Heat-bath dynamics of the paths of a 4-state Markov chain

A doubly infinite sequence of the letters a, b, c, d is a stationary Markov chain, whose transition matrix is [[2,1,0,2], [2,0,2,1], [2,2,1,0], [1,2,1,1]]/5. At rate 1 each site is redrawn given all the others. Bound the generator's gap Δ in equilibrium.

All bounds are rounded outwards (lower ones down, upper ones up). The percentage width comes from the printed bounds, as does the percentage after “at least”, which is rounded down.

Minus the generator is H = Σhᵢ, with projectors hᵢ = 1 − (conditional average over site i). In each context, with a dot for that site, the odds of a:b:c:d are
2:1:0:1 in a·a
1:0:0:2 in a·b
0:1:0:1 in a·c
4:1:0:2 in a·d
4:0:4:1 in b·a
1:0:2:1 in b·b
0:0:2:1 in b·c
4:0:0:1 in b·d
2:2:1:0 in c·a
1:0:1:0 in c·b
0:4:1:0 in c·c
2:1:0:0 in c·d
2:4:2:1 in d·a
1:0:2:2 in d·b
0:4:1:1 in d·c
2:2:0:1 in d·d
The moves connect all fillings of 2 or more sites, so only constants are invariant.

Path coupling gives Δ ≥ κ if a one-site difference between two copies always heals faster, by κ, than it spreads. The same update rule extends to forbidden configurations, so the copies may pass through those. The difference heals at rate 1, and spreads at the total variation by which it shifts a neighbour's law. When the site beyond is a, b, c, d, that is:
difference | left | right | worst total
a/b | 5/12, 7/36, 2/5, 7/15 | 4/9, 1/2, 2/3, 8/35 | 17/15
a/c | 1/2, 4/9, 2/5, 5/18 | 7/20, 2/3, 1/2, 2/7 | 7/6
a/d | 3/28, 4/9, 4/15, 4/15 | 5/12, 2/5, 1/3, 9/35 | 31/36
b/c | 1/2, 1/4, 4/5, 2/3 | 2/5, 1/4, 4/5, 1/3 | 8/5
b/d | 8/21, 11/20, 1/2, 3/5 | 4/9, 3/20, 2/3, 2/5 | 19/15
c/d | 4/7, 4/5, 2/3, 13/30 | 8/45, 2/5, 1/6, 4/15 | 6/5
So κ = 1 − 8/5 = −3/5, which fails.

H² is H plus anticommutators, and only nearby ones can be negative. They obey {hᵢ,hⱼ} ≥ −c(hᵢ + hⱼ), with c the largest canonical correlation below 1 between the two sites, given the rest. The leading cases, one for each nonzero value:
context | joint weights | c²
a··b | [[2,0,0,4], [1,0,2,1], [0,0,0,0], [1,0,2,2]] | 1680x² − 437x + 2 = 0, x = 0.2555
a··c | [[0,4,0,4], [0,0,2,1], [0,0,0,0], [0,8,2,2]] | 1512x² − 618x + 49 = 0, x = 0.3011
b··b | [[4,0,0,8], [0,0,0,0], [4,0,4,0], [1,0,2,2]] | 2025x² − 957x + 32 = 0, x = 0.4364
b··c | [[0,4,0,4], [0,0,0,0], [0,8,2,0], [0,4,1,1]] | 1800x² − 565x + 1 = 0, x = 0.3121
c··a | [[4,2,0,2], [4,0,4,1], [2,2,1,0], [0,0,0,0]] | 27000x² − 10315x + 783 = 0, x = 0.2776
c··b | [[2,0,0,4], [2,0,4,2], [1,0,1,0], [0,0,0,0]] | 900x² − 325x + 9 = 0, x = 0.3309
c··c | [[0,4,0,4], [0,0,4,2], [0,4,1,0], [0,0,0,0]] | 900x² − 601x + 81 = 0, x = 0.4805
d··a | [[4,2,0,2], [8,0,8,2], [4,4,2,0], [2,4,2,1]] | 48600x³ − 16686x² + 1337x − 20 = 0, x = 0.2327
d··b | [[2,0,0,4], [4,0,8,4], [2,0,2,0], [1,0,2,2]] | 16200x² − 4026x + 133 = 0, x = 0.2093
d··c | [[0,2,0,2], [0,0,4,2], [0,4,1,0], [0,4,1,1]] | 9000x² − 5030x + 531 = 0, x = 0.4176
So c ≤ 0.694: H² ≥ (1 − 2c)H has coefficient −0.388 and fails.

The transfer matrix on a, b, c, d is [[2,1,0,2], [2,0,2,1], [2,2,1,0], [1,2,1,1]]/5. From (x − 1)(125x³ + 25x² + 3) = 0 its top eigenvalue is 1, with left vector (6, 4, 3, 4) and right (1, 1, 1, 1). So P(aa) = 12/85, P(ab) = 6/85, P(ad) = 12/85, P(ba) = 8/85, P(bc) = 8/85, P(bd) = 4/85, P(ca) = 6/85, P(cb) = 6/85, P(cc) = 3/85, P(da) = 4/85, P(db) = 8/85, P(dc) = 4/85, P(dd) = 4/85.

Upper bounds. A test function Σₓe^(ikx)uₓ gives Δ ≤ f/S, its Dirichlet form over its variance, per site. Below, [w] is 1 where the string w occurs and 0 elsewhere. For u = [b] − [c] at k = π, f sums probability × rate × |change|² over one direction of each move that contributes: a(b→a)a 12/425 × 1/2 × 1; a(b→a)d 6/425 × 4/7 × 1; a(d→b)a 12/425 × 1/4 × 1; a(d→b)c 12/425 × 1/2 × 1; a(d→b)d 12/425 × 1/7 × 1; b(c→a)a 16/425 × 4/9 × 1; b(c→a)b 16/425 × 1/4 × 1; b(d→c)a 4/425 × 4/9 × 1; b(d→c)b 8/425 × 1/2 × 1; b(d→c)c 4/425 × 2/3 × 1; c(b→a)a 12/425 × 2/5 × 1; c(b→a)d 6/425 × 2/3 × 1; c(c→a)a 6/425 × 2/5 × 1; c(c→a)b 6/425 × 1/2 × 1; c(c→b)a 6/425 × 2/5 × 4; c(c→b)c 3/425 × 4/5 × 4; d(b→a)a 16/425 × 2/9 × 1; d(b→a)d 8/425 × 2/5 × 1; d(c→a)a 8/425 × 2/9 × 1; d(c→a)b 8/425 × 1/5 × 1; d(c→b)a 8/425 × 4/9 × 4; d(c→b)c 4/425 × 2/3 × 4; d(d→b)a 4/425 × 4/9 × 1; d(d→b)c 4/425 × 2/3 × 1; d(d→b)d 4/425 × 2/5 × 1; d(d→c)a 4/425 × 2/9 × 1; d(d→c)b 8/425 × 2/5 × 1; d(d→c)c 4/425 × 1/6 × 1. S is the Fourier sum of the covariances at all distances. The best few distinct bounds from each length of string, with k the best multiple of π/2 or π/3 for each u:
u | mean | covariance at distance 0, 1, … | k | S | f | Δ ≤
[b] | 4/17 | 52/289, −16/289, 144/7225 | π | 588/1649 | 0.1242 | 0.349
[a] − [b] | 2/17 | 166/289, −54/1445, 36/7225 | π | 1154/1649 | 0.422 | 0.604
[b] − [c] | 1/17 | 118/289, −192/1445, 366/7225 | π | 1382/1649 | 0.2798 | 0.334
[b] − [d] | 0 | 8/17, −8/85, 12/425 | π | 1264/1649 | 0.3486 | 0.455
[bc] | 8/85 | 616/7225, −64/7225, 224/36125 | π | 0.1236 | 0.07833 | 0.634
[cb] | 6/85 | 474/7225, −36/7225, 228/36125 | π | 0.0930 | 147/2125 | 0.744
Optimizing u on 2, 3, 4, 5 sites (9, 29, 94, 305 parameters, 0.2 s) gives Δ ≤ 0.310, 0.2919, 0.2912, 0.2911 at k = π.

Lower bounds. Let εₘ be the least nonzero level of m consecutive terms with the worst fixed boundary. Terms more than 1 apart commute, so their products are ≥ 0, and ‖h‖ ≤ 1. Squaring the block and adding its translates, as Knabe did, then gives Δ ≥ (mεₘ − 1)/(m − 1). Gosset and Mozgunov's weights j(m + 1 − j) on the terms give (25/21)(ε₄ − 1/5) at m = 4. A semidefinite program also finds a γ for which H² − γH splits into positive m-term pieces and positive distant products, so Δ ≥ γ.
m | largest matrix | εₘ ≥ | that boundary | Knabe | Gosset–Mozgunov | unknowns in the program | γ | seconds
2 | 13 | 0.3068 | c…c | none | none | 37 | fails (≈ −0.016) | 0.04
3 | 42 | 0.3173 | d…c | none | 0.0240 | 534 | 0.274 | 0.3
4 | 136 | 0.3118 | d…c | 0.0824 | 0.133 | 6104 | 0.2896 | 40

So 0.2896 ≤ Δ ≤ 0.2911, a width of 0.52% of the upper bound. The level ε₄ exceeds Δ by at least 7.1%.